What an optimal T2′ certificate looks like

Example 1: ZnClF with its Zn–F bond stretched to 2.50 Å (singlet), in 6-31G*

ZnClF, linear at the metal, with its Zn–F bond stretched from 1.76 to 2.50 Å. Its nuclei are fixed at these points, in Å:
Zn 0 0 −0.242
Cl 0 0 1.878
F 0 0 −2.742
We keep 26 electrons in 51 localized RHF/6-31G* orbitals, and freeze 30 core electrons. Filled in Hartree–Fock: 1 = dxy(Zn), 2 = dx²−y²(Zn), 3 = dyz(Zn), 4 = dxz(Zn), 5 = dz²(Zn), 6 = σ(Zn–Cl), 7 = σ(Zn–F), 8 = sp(Cl), 9 = px(Cl), 10 = py(Cl), 11 = s(F), 12 = px(F), 13 = py(F). Empty: 14 = px(Zn), 15 = py(Zn), 16 = σ*(Zn–Cl), 17 = σ*(Zn–F). Outer (empty, and beyond the valence shells): 18–33 = s, px, py, pz, dxy, dyz, dz², dxz, dx²−y², f−3, f−2, f−1, f+0, f+1, f+2, f+3 on Zn; 34–42 = s, px, py, pz, dxy, dyz, dz², dxz, dx²−y² on Cl; 43–51 = s, px, py, pz, dxy, dyz, dz², dxz, dx²−y² on F.

H is the Hamiltonian in these orbitals, defined by its integrals rounded to doubles, and E₀ is its lowest singlet energy, in this finite basis and not the continuum. Energies are in millihartree, measured from the Hartree–Fock energy, rounded to −2336.38967 hartree. Hartree–Fock means the solution that our iterations reach, which need not be the lowest. Bounds are proved, rounding errors included, and other numbers are only computed. The bounds are rounded outwards, and the windows between them come from the printed numbers. A solve can stop short of its optimum, usually by under 0.1 millihartree, so two solves of the same program can differ slightly.

A lower bound L comes from a semidefinite program that writes H − L as a sum of squares, plus terms that vanish at this electron number and spin. The P, Q and G conditions supply the squares O†O in which O is a sum of terms a_p a_q (P), of terms a†_p a†_q (Q), or of terms a†_p a_q and a constant (G). The T2′ condition supplies (C + u)†(C + u) + (C + v)(C + v)†, whose three-body parts cancel. Here C is a sum of cubic terms a†_p a_q a_r, and u and v are sums of single annihilators. We use the doublet part of T2′, in which C has spin ½ and is a sum of terms E_pq a_r, where E_pq = a†_p↑ a_q↑ + a†_p↓ a_q↓. The dual program minimizes the energy over one- and two-electron density matrices that give the vanishing terms a zero mean and no allowed square a negative one. No real state need have these relaxed density matrices. A square's mean is a quadratic form in its coefficients, so each condition says that this form's matrix has no negative eigenvalue. To write it, we normal-order the terms with respect to Hartree–Fock, and count distinct products of spin-orbital operators as orthonormal.

An upper bound comes from a trial state, for which we try two or more choices of orbitals and starting point, suggested by a rough solve with T2′, and keep the most promising. Apart from the bound, we compute the state's second-order perturbation correction, from a random sample of its terms if there are too many to sum. After the rough solve, each solve starts near the trial state's density matrices or from an earlier solution, so a relaxed value that hardly affects the lower bound can stay too close to the trial state's.

A selected-CI trial state of about 1 million determinants in localized orbitals gives E₀ ≤ −545.6, and second-order perturbation theory would lower its energy by 14.9. P, Q and G give E₀ ≥ −693.1, so the window between the bounds is 147.5 wide. Adding T2′ gives E₀ ≥ −566.8, a window of 21.2.

Where the energy is. The pair energy of two occupied orbitals is the mean of the terms of H that move an electron from each into the empty orbitals.
pair (a selection) | in the trial state | relaxed, with P, Q and G | relaxed, with T2′ too
6,6: σ(Zn–Cl), σ(Zn–Cl) | −12.7 | −21.9 | −13.5
6,10: σ(Zn–Cl), py(Cl) | −15.1 | −20.7 | −16.4
7,7: σ(Zn–F), σ(Zn–F) | −27.8 | −36.0 | −28.4
7,13: σ(Zn–F), py(F) | −26.9 | −28.8 | −27.6
8,8: sp(Cl), sp(Cl) | −12.8 | −22.4 | −13.6
9,10: px(Cl), py(Cl) | −20.4 | −24.3 | −21.6
12,13: px(F), py(F) | −26.8 | −27.6 | −27.8

Where the slack is. The certificate isn't unique, since a conserved quantity such as N̂ times an annihilator can be moved between C and u and v. We move all of those out of C, which makes its coefficients traceless. A block's weight is the sum of its squared coefficients, its rank counts its orthogonal squares that weigh over 1 millihartree, and its slack is the mean of its squares in the trial state. The slacks add up to the window, apart from rounding. A spin multiplet of squares counts once in the rank, and in full in the weight. With T2′, the ranks can depend on how many squares our solver starts with, and need not be what the optimum requires. With P, Q and G alone:
block | rank | weight | slack
singlet P | 623 | 35000 | 21.59
triplet P | 522 | 120000 | 22.48
singlet Q | 54 | 5300 | 10.84
triplet Q | 13 | 1800 | 0.76
singlet G | 398 | 88000 | 68.70
triplet G | 267 | 45000 | 23.08
With T2′:
block | rank | weight | slack
singlet P | 157 | 12000 | 0.35
triplet P | 101 | 10000 | 0.07
singlet Q | 19 | 1300 | 0.30
triplet Q | 0 | under 1 | 0.00
singlet G | 85 | 6500 | 2.27
triplet G | 70 | 5800 | 0.07
T2′ | 60 | 130000 | 18.10

Dressed annihilators. The Hartree–Fock state is annihilated by a_s if s is empty and by a†_s if s is filled. So call a_s the leading term of s, in u if s is empty and in v if it is filled. Let Z be the Gram matrix of the T2′ squares' coefficients, shared equally between the two spins, and let W be its block on the leading terms. Column s of Z W⁻¹ defines a square τ_s with the coefficient 1 on the leading term of s and 0 on the other leading terms. Here W is nearly singular, so in forming the τ_s we don't count the leading terms of 12, 13 and 16. With no repulsion, W could be f − μ on the empty orbitals and μ − f on the filled ones, for the Fock matrix f and a Fermi level μ. The table compares them, for the valence orbitals and one outer orbital of each type. It then gives, in thousandths, the trial state's mean of the leading term's square alone (n_s or 1 − n_s, for one spin), its mean of τ_s, and the mean of τ_s at the relaxed density matrices of P, Q and G, where a negative value is a violation. We start the solver with each W_ss near |f_ss − μ|. We stop it once the bound has settled, so a W_ss that hardly affects the bound can still be well off its optimal value.
orbital (a selection) | f_ss | W_ss | leading term alone | τ_s | τ_s, relaxed
1 dxy(Zn) | −906 | 289 | 5.5 | 0.45 | −2.7
2 dx²−y²(Zn) | −906 | 289 | 5.5 | 0.45 | −2.7
3 dyz(Zn) | −902 | 290 | 5.5 | 0.48 | −2.9
4 dxz(Zn) | −902 | 290 | 5.5 | 0.48 | −2.9
5 dz²(Zn) | −890 | 304 | 6.5 | 0.75 | −4.2
6 σ(Zn–Cl) | −795 | 407 | 15.3 | 1.30 | −14.5
7 σ(Zn–F) | −588 | 214 | 38.4 | 7.09 | −32.6
8 sp(Cl) | −839 | 453 | 12.7 | 1.03 | −11.5
9 px(Cl) | −487 | 134 | 16.1 | 1.14 | −3.7
10 py(Cl) | −487 | 134 | 16.1 | 1.15 | −3.7
11 s(F) | −1214 | 713 | 9.1 | 1.64 | −8.3
12 px(F) | −470 | 24 | 12.8 | – | –
13 py(F) | −470 | 24 | 12.8 | – | –
14 px(Zn) | 66 | 100 | 5.2 | 1.42 | −7.3
15 py(Zn) | 66 | 100 | 5.2 | 1.43 | −7.3
16 σ*(Zn–Cl) | 116 | 116 | 19.0 | – | –
17 σ*(Zn–F) | 158 | 130 | 26.5 | 1.21 | −8.3
18 outer s(Zn) | 202 | 245 | 0.8 | 0.36 | −0.7
19 outer px(Zn) | 254 | 266 | 0.5 | 0.27 | −0.6
22 outer dxy(Zn) | 2338 | 2150 | 4.3 | 0.11 | −0.7
27 outer f−3(Zn) | 2504 | 2356 | 0.7 | 0.06 | −0.2
34 outer s(Cl) | 789 | 717 | 2.5 | 0.16 | −0.7
35 outer px(Cl) | 655 | 605 | 4.9 | 0.22 | −0.5
38 outer dxy(Cl) | 1134 | 1055 | 5.5 | 0.17 | −2.4
43 outer s(F) | 1951 | 1671 | 3.9 | 0.12 | −1.0
44 outer px(F) | 1639 | 1359 | 7.5 | 0.18 | −1.0
47 outer dxy(F) | 2291 | 2001 | 1.9 | 0.07 | −0.8

Off the diagonal:
orbitals (a selection) | f_st | W_st
7,11 (occupied) | −333 | 281
6,8 (occupied) | −275 | 228
5,6 (occupied) | −61 | 49
4,9 (occupied) | −24 | 24
24,40 (empty) | −277 | −254
30,40 (empty) | −229 | −216
21,40 (empty) | 195 | 175
24,34 (empty) | −191 | −176

Double excitations. If the state has the amplitude t on the excitation i↑ j↓ → a↑ b↓, then to first order τ_a needs the term −t E_bj a_i and τ_i the term t E_jb a_a, in order to vanish on it. First-order perturbation theory with the diagonal of f gives t = −(ai|bj)/Δ, where Δ = f_aa + f_bb − f_ii − f_jj. The trial state's counterpart is ⟨a†_a↑ a†_b↓ a_j↓ a_i↑⟩.
i,j → a,b (a selection) | (ai|bj) | Δ | first-order t | trial state | coefficient in τ_a | in τ_i
1,2 → 22,26: dxy(Zn), dx²−y²(Zn) → outer dxy(Zn), outer dx²−y²(Zn) | 171 | 6488 | −0.026 | −0.024 | 0.025 | −0.025
2,2 → 26,26: dx²−y²(Zn), dx²−y²(Zn) → outer dx²−y²(Zn), outer dx²−y²(Zn) | 194 | 6488 | −0.030 | −0.028 | 0.030 | −0.029
3,5 → 23,24: dyz(Zn), dz²(Zn) → outer dyz(Zn), outer dz²(Zn) | 165 | 6624 | −0.025 | −0.022 | 0.024 | −0.022
4,2 → 25,26: dxz(Zn), dx²−y²(Zn) → outer dxz(Zn), outer dx²−y²(Zn) | 157 | 6506 | −0.024 | −0.021 | 0.023 | −0.022
4,4 → 25,25: dxz(Zn), dxz(Zn) → outer dxz(Zn), outer dxz(Zn) | 193 | 6524 | −0.030 | −0.028 | 0.029 | −0.028
5,5 → 24,24: dz²(Zn), dz²(Zn) → outer dz²(Zn), outer dz²(Zn) | 190 | 6724 | −0.028 | −0.027 | 0.028 | −0.027
6,6 → 16,16: σ(Zn–Cl), σ(Zn–Cl) → σ*(Zn–Cl), σ*(Zn–Cl) | 72 | 1822 | −0.040 | −0.051 | – | −0.054
6,6 → 40,40: σ(Zn–Cl), σ(Zn–Cl) → outer dz²(Cl), outer dz²(Cl) | 73 | 4052 | −0.018 | −0.021 | 0.024 | −0.019
7,7 → 16,17: σ(Zn–F), σ(Zn–F) → σ*(Zn–Cl), σ*(Zn–F) | 30 | 1450 | −0.021 | −0.046 | – | −0.042
7,7 → 17,17: σ(Zn–F), σ(Zn–F) → σ*(Zn–F), σ*(Zn–F) | 98 | 1492 | −0.066 | −0.101 | 0.058 | −0.107
7,7 → 17,46: σ(Zn–F), σ(Zn–F) → σ*(Zn–F), outer pz(F) | 82 | 3085 | −0.027 | −0.030 | 0.018 | −0.017
7,7 → 46,46: σ(Zn–F), σ(Zn–F) → outer pz(F), outer pz(F) | 126 | 4678 | −0.027 | −0.024 | 0.031 | −0.008
7,11 → 17,17: σ(Zn–F), s(F) → σ*(Zn–F), σ*(Zn–F) | 2 | 2118 | −0.001 | 0.022 | −0.012 | 0.035
7,12 → 17,44: σ(Zn–F), px(F) → σ*(Zn–F), outer px(F) | 84 | 2855 | −0.029 | −0.025 | 0.018 | −0.031
8,8 → 40,40: sp(Cl), sp(Cl) → outer dz²(Cl), outer dz²(Cl) | 79 | 4140 | −0.019 | −0.024 | 0.025 | −0.021
9,10 → 35,36: px(Cl), py(Cl) → outer px(Cl), outer py(Cl) | 50 | 2284 | −0.022 | −0.022 | 0.026 | −0.013
10,10 → 36,36: py(Cl), py(Cl) → outer py(Cl), outer py(Cl) | 68 | 2284 | −0.030 | −0.032 | 0.036 | −0.017
10,10 → 39,39: py(Cl), py(Cl) → outer dyz(Cl), outer dyz(Cl) | 85 | 3246 | −0.026 | −0.029 | 0.030 | −0.024
10,10 → 42,42: py(Cl), py(Cl) → outer dx²−y²(Cl), outer dx²−y²(Cl) | 86 | 3242 | −0.027 | −0.029 | 0.030 | −0.022
11,12 → 43,44: s(F), px(F) → outer s(F), outer px(F) | 125 | 5274 | −0.024 | −0.024 | 0.024 | −0.013
12,12 → 44,44: px(F), px(F) → outer px(F), outer px(F) | 181 | 4218 | −0.043 | −0.045 | 0.046 | –
12,13 → 44,45: px(F), py(F) → outer px(F), outer py(F) | 142 | 4218 | −0.034 | −0.031 | 0.034 | –
13,7 → 45,46: py(F), σ(Zn–F) → outer py(F), outer pz(F) | 114 | 4448 | −0.026 | −0.023 | 0.027 | –

Other terms. These are the largest coefficients of E_pq a_r in some of the τ_s. Before each we give the integral (sr|pq), to which its product with a†_s contributes.

τ_8, led by sp(Cl):
p,q,r | (sr|pq) | coefficient
37,37,8: outer pz(Cl), outer pz(Cl), sp(Cl) | 421 | −0.13
8,8,16: sp(Cl), sp(Cl), σ*(Zn–Cl) | 47 | −0.12
8,8,8: sp(Cl), sp(Cl), sp(Cl) | 625 | −0.12
40,40,8: outer dz²(Cl), outer dz²(Cl), sp(Cl) | 586 | −0.11
41,41,8: outer dxz(Cl), outer dxz(Cl), sp(Cl) | 579 | −0.11
39,39,8: outer dyz(Cl), outer dyz(Cl), sp(Cl) | 579 | −0.11
37,37,16: outer pz(Cl), outer pz(Cl), σ*(Zn–Cl) | 31 | −0.10
40,40,16: outer dz²(Cl), outer dz²(Cl), σ*(Zn–Cl) | 18 | −0.10

τ_11, led by s(F):
p,q,r | (sr|pq) | coefficient
11,11,7: s(F), s(F), σ(Zn–F) | −45 | 0.22
11,11,17: s(F), s(F), σ*(Zn–F) | 41 | −0.21
12,12,17: px(F), px(F), σ*(Zn–F) | −2 | −0.20
13,13,17: py(F), py(F), σ*(Zn–F) | −2 | −0.20
44,44,17: outer px(F), outer px(F), σ*(Zn–F) | 2 | −0.20
45,45,17: outer py(F), outer py(F), σ*(Zn–F) | 2 | −0.20
51,51,17: outer dx²−y²(F), outer dx²−y²(F), σ*(Zn–F) | 5 | −0.19
47,47,17: outer dxy(F), outer dxy(F), σ*(Zn–F) | 5 | −0.19

τ_17, led by σ*(Zn–F):
p,q,r | (sr|pq) | coefficient
11,11,7: s(F), s(F), σ(Zn–F) | −189 | −0.10
41,41,6: outer dxz(Cl), outer dxz(Cl), σ(Zn–Cl) | −5 | 0.09
39,39,6: outer dyz(Cl), outer dyz(Cl), σ(Zn–Cl) | −5 | 0.09
48,48,7: outer dyz(F), outer dyz(F), σ(Zn–F) | −133 | −0.09
50,50,7: outer dxz(F), outer dxz(F), σ(Zn–F) | −133 | −0.09
13,13,7: py(F), py(F), σ(Zn–F) | −183 | −0.09
12,12,7: px(F), px(F), σ(Zn–F) | −183 | −0.09
8,8,6: sp(Cl), sp(Cl), σ(Zn–Cl) | −2 | 0.09

How the squares rebuild H. The term a†_s↑ a†_p↓ a_q↓ a_r↑ has the coefficient (sr|pq) in H. The T2′ squares supply it through products of a cubic term with a single operator from u or v, which can carry any of the four indices, and through products of two cubic terms. Up to rounding, the parts in each row add up to the integral.
integral (a selection) | value | single s | single r | single p | single q | two cubic terms | P | Q and G
(1,22|1,22) | 194 | 8 | 65 | 8 | 65 | 14 | 2 | 31
(3,23|3,23) | 193 | 8 | 65 | 8 | 65 | 14 | 2 | 32
(7,11|43,46) | 76 | 9 | 18 | 39 | −3 | 11 | 0 | 2
(7,48|11,13) | 77 | 0 | 53 | 14 | 0 | 5 | 0 | 6
(8,10|8,10) | 81 | 21 | 5 | 21 | 5 | −4 | 1 | 32
(11,12|11,12) | 154 | 33 | 3 | 33 | 3 | 5 | 0 | 77
(11,12|43,44) | 111 | 43 | 3 | 7 | 32 | 23 | 1 | 3
(11,12|51,12) | 96 | 0 | 0 | 80 | 0 | 6 | 0 | 10
(12,50|43,46) | 75 | 1 | 56 | 2 | 2 | 6 | 0 | 8
(12,51|43,44) | 75 | 0 | 61 | 1 | −2 | 8 | 0 | 7
(43,45|43,45) | 98 | −5 | 21 | −5 | 21 | 26 | 38 | 2
(43,46|43,46) | 100 | −5 | 23 | −5 | 23 | 17 | 47 | 2

Example 2: MgN⁻ at 2.00 Å (singlet), in 6-31G*

The definitions and methods carry over from above, with every symbol now referring to this example.

MgN⁻, with its nuclei 2.00 Å apart along z. We keep 8 electrons in 26 localized RHF/6-31G* orbitals, and freeze 12 core electrons. Filled in Hartree–Fock: 1 = s(Mg), 2 = s(N), 3 = px(N), 4 = py(N). Empty: 5 = px(Mg), 6 = py(Mg), 7 = sp(Mg), 8 = pz(N). Outer (empty, and beyond the valence shells): 9–17 = s, px, py, pz, dxy, dyz, dz², dxz, dx²−y² on Mg; 18–26 = s, px, py, pz, dxy, dyz, dz², dxz, dx²−y² on N.

Energies are in millihartree, measured from the Hartree–Fock energy, rounded to −253.84693 hartree.

A selected-CI trial state of about 1 million determinants in natural orbitals gives E₀ ≤ −267.9, and second-order perturbation theory would lower its energy by 0.33. P, Q and G give E₀ ≥ −335.0, so the window between the bounds is 67.1 wide. Adding T2′ gives E₀ ≥ −274.2, a window of 6.3.

Where the energy is.
pair (a selection) | in the trial state | relaxed, with P, Q and G | relaxed, with T2′ too
1,1: s(Mg), s(Mg) | −8.8 | −12.2 | −8.8
1,2: s(Mg), s(N) | −5.4 | −5.2 | −5.2
1,4: s(Mg), py(N) | −16.7 | −14.5 | −15.9
2,2: s(N), s(N) | −12.2 | −19.6 | −12.5
2,4: s(N), py(N) | −19.6 | −21.0 | −19.3
3,3: px(N), px(N) | −15.4 | −15.3 | −14.9
3,4: px(N), py(N) | −21.6 | −24.8 | −21.2

Where the slack is. With P, Q and G alone:
block | rank | weight | slack
singlet P | 262 | 38000 | 13.85
triplet P | 218 | 62000 | 9.40
singlet Q | 5 | 310 | 2.54
triplet Q | 1 | 2.2 | 0.03
singlet G | 82 | 25000 | 29.33
triplet G | 50 | 9000 | 11.83
With T2′:
block | rank | weight | slack
singlet P | 119 | 10000 | 0.25
triplet P | 82 | 7100 | 0.12
singlet Q | 1 | 24 | 0.03
triplet Q | 0 | under 1 | 0.00
singlet G | 17 | 3200 | 0.89
triplet G | 9 | 150 | 0.01
T2′ | 36 | 38000 | 4.88

Dressed annihilators. Here W is nearly singular, so in forming the τ_s we don't count the leading terms of 3, 4 and 8.
orbital (a selection) | f_ss | W_ss | leading term alone | τ_s | τ_s, relaxed
1 s(Mg) | −60 | 34 | 311.1 | 11.05 | −46.7
2 s(N) | −677 | 360 | 22.6 | 1.22 | −15.5
3 px(N) | −137 | 4 | 156.9 | – | –
4 py(N) | −137 | 4 | 156.9 | – | –
5 px(Mg) | 293 | 84 | 135.8 | 4.23 | −36.7
6 py(Mg) | 293 | 84 | 135.8 | 4.22 | −36.7
7 sp(Mg) | 401 | 149 | 24.5 | 1.45 | −5.7
8 pz(N) | 373 | 39 | 293.0 | – | –
9 outer s(Mg) | 412 | 195 | 5.3 | 0.29 | −1.6
10 outer px(Mg) | 432 | 211 | 6.9 | 0.30 | −1.0
13 outer dxy(Mg) | 634 | 352 | 1.3 | 0.09 | −0.1
18 outer s(N) | 1703 | 1230 | 2.8 | 0.10 | −0.2
19 outer px(N) | 1271 | 826 | 5.9 | 0.12 | −1.1
22 outer dxy(N) | 2319 | 1890 | 2.2 | 0.04 | −1.5

Off the diagonal:
orbitals (a selection) | f_st | W_st
1,2 (occupied) | −83 | 48
18,21 (empty) | −226 | −182
8,21 (empty) | −218 | −99
21,24 (empty) | −206 | −162
12,24 (empty) | 202 | 157

Double excitations.
i,j → a,b (a selection) | (ai|bj) | Δ | first-order t | trial state | coefficient in τ_a | in τ_i
1,1 → 7,7: s(Mg), s(Mg) → sp(Mg), sp(Mg) | 39 | 922 | −0.042 | −0.026 | 0.030 | −0.055
1,1 → 8,7: s(Mg), s(Mg) → pz(N), sp(Mg) | −16 | 894 | 0.018 | 0.029 | – | 0.118
1,1 → 8,8: s(Mg), s(Mg) → pz(N), pz(N) | 36 | 866 | −0.042 | −0.066 | – | −0.165
1,4 → 8,6: s(Mg), py(N) → pz(N), py(Mg) | 31 | 863 | −0.036 | −0.143 | – | −0.079
1,4 → 8,11: s(Mg), py(N) → pz(N), outer py(Mg) | 1 | 1002 | −0.001 | −0.026 | – | −0.016
2,1 → 7,8: s(N), s(Mg) → sp(Mg), pz(N) | 24 | 1511 | −0.016 | −0.029 | 0.015 | −0.018
2,2 → 8,8: s(N), s(N) → pz(N), pz(N) | 130 | 2100 | −0.062 | −0.024 | – | −0.168
3,1 → 5,7: px(N), s(Mg) → px(Mg), sp(Mg) | −4 | 891 | 0.004 | 0.024 | −0.047 | –
3,1 → 8,5: px(N), s(Mg) → pz(N), px(Mg) | 3 | 863 | −0.003 | −0.066 | – | –
3,3 → 5,19: px(N), px(N) → px(Mg), outer px(N) | 50 | 1838 | −0.027 | −0.026 | 0.035 | –
4,3 → 5,6: py(N), px(N) → px(Mg), py(Mg) | 4 | 860 | −0.005 | −0.036 | −0.005 | –
4,3 → 6,5: py(N), px(N) → py(Mg), px(Mg) | 35 | 860 | −0.041 | −0.036 | 0.065 | –
4,4 → 6,6: py(N), py(N) → py(Mg), py(Mg) | 43 | 860 | −0.050 | −0.079 | 0.068 | –
4,4 → 8,8: py(N), py(N) → pz(N), pz(N) | 29 | 1020 | −0.028 | −0.040 | – | –

Other terms.

τ_7, led by sp(Mg):
p,q,r | (sr|pq) | coefficient
1,1,7: s(Mg), s(Mg), sp(Mg) | 240 | 0.14
2,2,7: s(N), s(N), sp(Mg) | 289 | −0.12
24,24,7: outer dz²(N), outer dz²(N), sp(Mg) | 287 | −0.12
7,1,7: sp(Mg), s(Mg), sp(Mg) | 18 | −0.12
13,13,7: outer dxy(Mg), outer dxy(Mg), sp(Mg) | 250 | 0.12
17,17,7: outer dx²−y²(Mg), outer dx²−y²(Mg), sp(Mg) | 250 | 0.12
10,10,7: outer px(Mg), outer px(Mg), sp(Mg) | 197 | 0.12
11,11,7: outer py(Mg), outer py(Mg), sp(Mg) | 197 | 0.12

τ_11, led by outer py(Mg):
p,q,r | (sr|pq) | coefficient
6,1,9: py(Mg), s(Mg), outer s(Mg) | 37 | 0.06
14,6,6: outer dyz(Mg), py(Mg), py(Mg) | 2 | −0.05
7,1,6: sp(Mg), s(Mg), py(Mg) | −7 | −0.05
9,1,6: outer s(Mg), s(Mg), py(Mg) | 28 | 0.04
11,6,6: outer py(Mg), py(Mg), py(Mg) | 35 | 0.04
9,1,11: outer s(Mg), s(Mg), outer py(Mg) | −32 | 0.04
12,7,6: outer pz(Mg), sp(Mg), py(Mg) | 25 | 0.04
20,20,4: outer py(N), outer py(N), py(N) | −12 | −0.04

How the squares rebuild H.
integral (a selection) | value | single s | single r | single p | single q | two cubic terms | P | Q and G
(2,3|2,3) | 118 | 45 | 1 | 45 | 1 | 4 | 1 | 21
(2,3|8,25) | 91 | 15 | 1 | 0 | 58 | 3 | 1 | 13
(2,3|18,19) | 84 | 35 | 4 | 4 | 7 | 13 | 6 | 15
(2,3|26,3) | 88 | 3 | 0 | 34 | 0 | 7 | 0 | 44
(2,8|2,8) | 130 | 46 | 5 | 46 | 5 | 5 | 2 | 22
(2,8|18,21) | 70 | 49 | 5 | 1 | 3 | 7 | 1 | 3
(2,18|8,21) | 76 | 9 | 29 | 0 | 20 | 6 | 2 | 11
(3,19|3,19) | 111 | 0 | 41 | 0 | 41 | 8 | 7 | 14
(8,21|8,21) | 114 | 0 | 42 | 0 | 42 | 8 | 9 | 12
(8,24|8,24) | 121 | 0 | 45 | 0 | 45 | 1 | 19 | 11

Example 3: nitrous acid with its O1–N bond stretched to 1.55 Å, in 6-31G*

The definitions and methods carry over from above, with every symbol now referring to this example.

Nitrous acid (HNO₂, SMILES ON=O, with its heavy atoms numbered from the left), with its O1–N bond stretched from 1.33 to 1.55 Å. Its nuclei are fixed at these points, in Å:
O1 −0.12 −1.188 0
N 0.538 0.216 0
O3 −0.212 1.145 0
H −1.106 −1.168 0
We keep 18 electrons in 41 delocalized RHF/6-31G* orbitals, and freeze 6 core electrons. They are named by their main parts. Filled in Hartree–Fock: 1 = σ(N–O3) + sp(O3), 2 = sp(O1) + σ(O1–N) + σ(O1–H), 3 = σ(O1–N) − σ(O1–H) + sp(N) − sp(O3), 4 = σ(O1–N) − σ(O1–H) + sp(N) − σ(N–O3) + sp(O3) − p(O3), 5 = sp(O1) − σ(O1–N) + sp(N) + p(O3), 6 = pz(O1) + πz(N–O3), 7 = sp(O1) − σ(O1–H) − sp(N), 8 = pz(O1) − πz(N–O3), 9 = sp(O1) − σ(O1–N) + sp(N) − p(O3). Empty: 10 = πz*(N–O3), 11 = σ*(O1–N), 12 = σ*(O1–H), 13 = σ*(N–O3). Outer (empty, and beyond the valence shells): 14–22 = s, px, py, pz, dxy, dyz, dz², dxz, dx²−y² on O1; 23–31 = s, px, py, pz, dxy, dyz, dz², dxz, dx²−y² on N; 32–40 = s, px, py, pz, dxy, dyz, dz², dxz, dx²−y² on O3; 41 = s on H.

Energies are in millihartree, measured from the Hartree–Fock energy, rounded to −204.60609 hartree.

A selected-CI trial state of about 1 million determinants in localized orbitals gives E₀ ≤ −547.9, and second-order perturbation theory would lower its energy by 20.6. P, Q and G give E₀ ≥ −744.6, so the window between the bounds is 196.7 wide. Adding T2′ gives E₀ ≥ −578.2, a window of 30.3.

Where the energy is.
pair (a selection) | in the trial state | relaxed, with P, Q and G | relaxed, with T2′ too
1,6 | −14.8 | −20.7 | −15.4
4,6 | −20.3 | −24.9 | −21.6
4,9 | −17.5 | −22.1 | −19.0
5,6 | −20.9 | −27.2 | −22.4
6,6 | −24.1 | −28.7 | −24.1
7,8 | −18.6 | −22.3 | −20.3
8,8 | −15.9 | −21.0 | −16.8
8,9 | −24.1 | −32.6 | −27.7
9,9 | −18.0 | −22.8 | −19.1

Where the slack is. With P, Q and G alone:
block | rank | weight | slack
singlet P | 516 | 48000 | 29.11
triplet P | 402 | 99000 | 21.72
singlet Q | 31 | 2700 | 11.06
triplet Q | 7 | 430 | 2.19
singlet G | 289 | 80000 | 99.82
triplet G | 175 | 37000 | 32.74
With T2′:
block | rank | weight | slack
singlet P | 163 | 9800 | 0.31
triplet P | 100 | 6000 | 0.03
singlet Q | 5 | 400 | 0.20
triplet Q | 0 | under 1 | 0.00
singlet G | 31 | 7400 | 4.22
triplet G | 6 | 78 | 0.00
T2′ | 49 | 110000 | 25.44

Dressed annihilators. Here W is nearly singular, so in forming the τ_s we don't count the leading term of 10.
orbital (a selection) | f_ss | W_ss | leading term alone | τ_s | τ_s, relaxed
1 | −1594 | 1069 | 8.8 | 0.52 | −9.3
2 | −1353 | 857 | 9.3 | 0.54 | −9.3
3 | −964 | 511 | 15.6 | 1.07 | −14.3
4 | −760 | 351 | 21.2 | 1.34 | −13.3
5 | −722 | 293 | 18.7 | 1.44 | −12.5
6 | −667 | 287 | 38.3 | 1.81 | −19.3
7 | −601 | 194 | 18.6 | 1.72 | −6.4
8 | −518 | 121 | 30.2 | 4.73 | −8.4
9 | −462 | 86 | 38.1 | 4.25 | 20.7
10 | 103 | 17 | 54.9 | – | –
11 | 259 | 157 | 44.4 | 3.16 | −22.6
12 | 511 | 390 | 13.9 | 0.85 | −3.6
13 | 714 | 534 | 16.5 | 0.93 | −7.7
14 | 1823 | 1627 | 2.8 | 0.19 | −0.6
15 | 1476 | 1303 | 2.5 | 0.23 | −0.6
18 | 2209 | 2011 | 2.0 | 0.17 | −1.3
23 | 1279 | 1144 | 3.1 | 0.25 | −0.6
24 | 957 | 858 | 3.0 | 0.30 | −0.5
27 | 2555 | 2309 | 1.6 | 0.16 | −1.1
41 | 1039 | 932 | 0.8 | 0.22 | 0.0

Off the diagonal:
orbitals (a selection) | f_st | W_st
31,40 (empty) | 511 | 473
32,36 (empty) | −428 | −399
22,41 (empty) | 418 | 387
30,37 (empty) | −383 | −347

Double excitations.
i,j → a,b (a selection) | (ai|bj) | Δ | first-order t | trial state | coefficient in τ_a | in τ_i
1,1 → 13,13 | 116 | 4616 | −0.025 | −0.027 | 0.025 | −0.029
2,2 → 12,12 | 65 | 3728 | −0.017 | −0.019 | 0.015 | −0.021
2,9 → 11,11 | −48 | 2333 | 0.021 | 0.025 | −0.026 | 0.025
3,3 → 10,10 | 68 | 2134 | −0.032 | −0.036 | – | −0.051
3,3 → 11,11 | 54 | 2446 | −0.022 | −0.022 | 0.028 | −0.032
4,4 → 11,11 | 50 | 2038 | −0.025 | −0.025 | 0.029 | −0.032
4,4 → 12,12 | 57 | 2542 | −0.022 | −0.024 | 0.027 | −0.023
4,4 → 13,13 | 73 | 2948 | −0.025 | −0.025 | 0.030 | −0.028
4,7 → 12,12 | 50 | 2383 | −0.021 | −0.025 | 0.026 | −0.022
4,9 → 11,11 | −45 | 1740 | 0.026 | 0.029 | −0.033 | 0.032
5,5 → 11,11 | 58 | 1962 | −0.030 | −0.031 | 0.035 | −0.042
6,1 → 10,13 | 90 | 3078 | −0.029 | −0.027 | – | −0.032
6,4 → 10,11 | −37 | 1789 | 0.021 | 0.020 | – | 0.026
6,4 → 10,13 | −79 | 2244 | 0.035 | 0.029 | – | 0.034
6,5 → 10,11 | 68 | 1751 | −0.039 | −0.035 | – | −0.042
6,6 → 10,10 | 155 | 1540 | −0.101 | −0.115 | – | −0.134
7,7 → 12,12 | 70 | 2224 | −0.031 | −0.039 | 0.042 | −0.042
8,6 → 10,10 | −53 | 1391 | 0.038 | 0.047 | – | 0.060
8,8 → 10,10 | 52 | 1242 | −0.042 | −0.052 | – | −0.061
8,8 → 17,17 | 130 | 3430 | −0.038 | −0.038 | 0.043 | −0.010
8,8 → 20,20 | 102 | 5520 | −0.018 | −0.019 | 0.021 | −0.006
9,5 → 11,11 | 24 | 1702 | −0.014 | −0.020 | 0.023 | −0.031
9,8 → 11,10 | 49 | 1342 | −0.037 | −0.050 | 0.051 | −0.060
9,9 → 11,11 | 108 | 1442 | −0.075 | −0.093 | 0.121 | −0.132

Other terms.

τ_4:
p,q,r | (sr|pq) | coefficient
33,33,3 | −139 | 0.06
12,12,11 | 56 | −0.06
34,34,3 | −131 | 0.06
41,12,41 | 36 | −0.06
13,36,1 | −39 | 0.05
36,36,3 | −170 | 0.05
28,28,11 | −86 | 0.05
41,41,12 | 44 | −0.05

τ_8:
p,q,r | (sr|pq) | coefficient
20,20,8 | 614 | −0.27
21,21,8 | 597 | −0.25
17,17,8 | 579 | −0.23
14,14,8 | 518 | −0.22
21,21,10 | −85 | 0.21
20,20,10 | −89 | 0.21
38,38,10 | 101 | −0.21
19,19,8 | 599 | −0.21

τ_11:
p,q,r | (sr|pq) | coefficient
20,20,9 | −128 | −0.20
19,19,9 | −134 | −0.20
21,21,9 | −125 | −0.20
17,17,9 | −124 | −0.20
18,18,9 | −136 | −0.20
22,22,9 | −135 | −0.19
16,16,9 | −127 | −0.18
14,14,9 | −106 | −0.18

How the squares rebuild H.
integral (a selection) | value | single s | single r | single p | single q | two cubic terms | P | Q and G
(1,3|6,10) | 98 | 31 | 3 | 23 | 2 | 24 | 0 | 14
(2,8|14,17) | 83 | 29 | 12 | 8 | 16 | 14 | 0 | 5
(3,4|3,4) | 147 | 25 | 15 | 25 | 15 | 41 | 0 | 27
(5,9|5,9) | 139 | 33 | 5 | 33 | 5 | 38 | 1 | 25
(5,9|6,10) | 101 | 18 | 2 | 27 | 2 | 34 | 0 | 18
(6,10|6,10) | 155 | 42 | 3 | 42 | 3 | 38 | 2 | 24
(6,10|26,10) | −69 | −15 | 1 | −26 | 2 | −14 | 1 | −17
(8,17|8,17) | 130 | 1 | 44 | 1 | 44 | 5 | 4 | 29
(12,41|12,41) | 99 | −3 | 13 | −3 | 13 | −4 | 81 | 2
(23,26|23,26) | 114 | 5 | 3 | 5 | 3 | 15 | 72 | 10